The best shape of cluster for the infinite-U Hubbard model on a chain with four-rings and five sites per cell at n = 1/2

Spin-½ electrons move on an infinite one-dimensional lattice with sites A, B, C, D and E in each cell, and the operators c are projected so that no site is doubly occupied. Each cell's bonds, with the far end's cell offset in brackets, are of three types:
  α: A–E
  β: B–C, C–D
  γ: B–E, D–E, E–B(1), E–D(1)
Coordination numbers are 1 for A, 3 for B and D, 2 for C, and 5 for E.

  H = −Σ_bonds t T_ij,

with T_ij = Σ_σ (c†_iσ c_jσ + h.c.) and n_i = n_i↑ + n_i↓. Here t = 1. There are n = 1/2 electrons per site, or 5/2 per cell, and e is the ground-state energy per site.

Which of these clusters of seven sites gives the highest lower bound on e? Sites are named by position, so B1 is site B of cell 1.
  (a) A0 E0 B1 E1 B2 C2 E2
  (b) A0 E0 B1 C1 E1 B2 E2
  (c) A0 B0 C0 E0 A1 B1 E1
  (d) A0 E0 B1 D1 E1 B2 C2
  (e) A0 B0 C0 D0 E0 B1 E1
  (f) A0 B0 C0 D0 E0 B1 D1
  (g) A0 E0 B1 C1 D1 E1 B2
  (h) A0 B0 E0 B1 C1 D1 E1
  (i) A0 E0 A1 B1 C1 D1 E1

Bounds are rounded outwards (lower ones down, upper ones up). Gaps come from the printed numbers.

Averaging a ground state over the lattice's symmetries keeps its energy and gives equivalent terms equal means. The equivalent sites are B ~ D. So if a cluster operator h has the same total coefficient, for each type of term, as one cell of H − μ Σ n_i, then 5e − 2.5μ = ⟨h⟩, which is at least the lowest level λ of h over all sectors of particle number and Sᶻ. Each bound has its own best μ, and a cluster's means refer to a mixture of the lowest states of h with the right density. A cell has one α bond, two β bonds and four γ bonds, so with the sites numbered as listed, equal weights are:
cluster | bonds | shape | weight of a bond (α, β, γ) | of a site (A, B, C, E)
(a) | α 12, β 56, γ 23 34 45 57 | tree | 1, 2, 1 | 1, 1, 1, 1/3
(b) | α 12, β 34, γ 23 35 56 67 | tree | 1, 2, 1 | 1, 1, 1, 1/3
(c) | α 14 57, β 23, γ 24 46 67 | tree | 1/2, 2, 4/3 | 1/2, 1, 1, 1/2
(d) | α 12, β 67, γ 23 24 35 45 56 | 4-ring, three dangling sites | 1, 2, 4/5 | 1, 2/3, 1, 1/2
(e) | α 15, β 23 34, γ 25 45 56 67 | 4-ring, three dangling sites | 1, 1, 1 | 1, 2/3, 1, 1/2
(f) | α 15, β 23 34, γ 25 45 56 57 | 4-ring, three dangling sites | 1, 1, 1 | 1, 1/2, 1, 1
(g) | α 12, β 34 45, γ 23 25 36 56 67 | three 4-rings, two dangling sites | 1, 1, 4/5 | 1, 2/3, 1, 1/2
(h) | α 13, β 45 56, γ 23 34 36 47 67 | three 4-rings, two dangling sites | 1, 1, 4/5 | 1, 2/3, 1, 1/2
(i) | α 12 37, β 45 56, γ 24 26 47 67 | three 4-rings, two dangling sites | 1/2, 1, 1 | 1/2, 1, 1, 1/2

Upper bounds come from trial states. Uncorrelated sites, filled at random, have energy 0. A Fermi sea with one fixed spin direction on each site (a net spin of 0.25 per site) gives e ≤ −0.6202. Matrix-product states of bond dimension 16, 40 and 100 give e ≤ −0.7273, −0.7316 and −0.7325. A gap is the distance from a lower bound to −0.7325, relative to the energy 0.7325 gained over the uncorrelated sites.

Each bound is at its best μ. N lists the particle numbers in one optimal mixture, with uncertified probabilities.
cluster | equal weights | optimized weights | gap | N | seconds
(a) | −0.9369 | −0.9185 | 25% | 3 (0.50), 4 (0.50) | 0.2
(b) | −0.9567 | −0.8891 | 21% | 3 (0.50), 4 (0.50) | 0.3
(c) | −0.9477 | −0.9133 | 25% | 3 (0.50), 4 (0.50) | 0.3
(d) | −0.9575 | −0.9203 | 26% | 3 (0.52), 4 (0.48) | 0.3
(e) | −0.8756 | −0.8203 | 12% | 3 (0.50), 4 (0.50) | 0.3
(f) | −0.7872 | −0.7816 | 6.7% | 3 (0.46), 4 (0.54) | 0.3
(g) | −0.8409 | −0.8250 | 13% | 3 (0.55), 4 (0.45) | 0.2
(h) | −0.8280 | −0.7980 | 8.9% | 3 (0.53), 4 (0.47) | 0.3
(i) | −0.8182 | −0.8182 | 12% | 3 (0.38), 4 (0.62) | 0.2

Cluster (f) is best either way. More bonds do not settle it: (g) has 8, against 7 in (f). Reweighting helps (b) most, by 0.0676.

The weights of (d), at μ = 0.05, round to
  h = −T_12 − 2 T_67 − 1.51(T_23 + T_24)/2 − 0.8(T_35 + T_45)/2 − 1.69 T_56 − 0.05 n_1 − 0.11(n_3 + n_4)/2 + 0.01 n_6 − 0.05 n_7 + 0.02 n_2 − 0.07 n_5.
With 0, 1, 2, … electrons the lowest levels are about 0.00, −2.68, −4.19, −4.728, −4.725, −4.34, −2.88, −0.25. The proved minimum gives e ≥ [−4.7276 + 0.05 × 2.5]/5 ≥ −0.9206. A separate certificate, not shown, has less rounded coefficients, and its own minimum over all particle numbers gives −0.9203.

The weights of (h), at μ = 0.05, round to
  h = −T_13 − 2(T_45 + T_56)/2 − 0.84 T_23 − 2.45(T_34 + T_36)/2 − 0.71(T_47 + T_67)/2 − 0.05 n_1 + 0.02 n_2 − 0.12(n_4 + n_6)/2 − 0.05 n_5 + 0.04 n_3 − 0.09 n_7.
The levels are about 0.00, −2.54, −3.87, −4.114, −4.116, −3.84, −2.75, −0.25. The proved minimum gives e ≥ [−4.1160 + 0.05 × 2.5]/5 = −0.7982. A separate certificate with less rounded coefficients gives −0.7980.

For (f), at μ = 0.12, h is the sum over rows of the coefficient times the average of the operators.
operators | equal share | mean at equal shares (uncertified) | optimized coefficient, rounded
T_ij on γ bonds, total −4:
  T_25, T_45 | 1/2 | 0.44 | −2.29
  T_56, T_57 | 1/2 | 0.56 | −1.71
n_i on B and D, total −0.24:
  n_2, n_4 | 1/2 | 0.53 | 0.02
  n_6, n_7 | 1/2 | 0.43 | −0.26
The terms that leave no choice add −T_15 − 2(T_23 + T_34)/2 − 0.12 n_1 − 0.12 n_3 − 0.12 n_5.
The levels are about 0.00, −2.59, −3.96, −4.208, −4.207, −4.159, −3.04, −0.60. The proved minimum gives e ≥ [−4.2080 + 0.12 × 2.5]/5 = −0.7816. Equal weights let ⟨T_56⟩ exceed ⟨T_25⟩ by 0.12, and the optimum brings both to about 0.50.

The gap 0.0491 of (f) splits among the terms of H by the difference of their uncertified means:
term | coefficient per site | mean in the bound | in the best trial state | part of the gap
T_ij on α bonds | −0.2 | 0.560 | 0.574 | −0.003
T_ij on β bonds | −0.4 | 0.680 | 0.668 | 0.005
T_ij on γ bonds | −0.8 | 0.497 | 0.438 | 0.047

Two shapes can share H, each adding its own λ. Pairing (f) with (a), (b), (c), (d), (e), (g), (h) or (i) gains nothing at this precision.

Result: −0.7816 ≤ e ≤ −0.7325, a gap of 6.7%. The lower bound comes from cluster (f), as worked above. The best mean-field energy found, −0.6202, is too high by 0.1123 to 0.1614.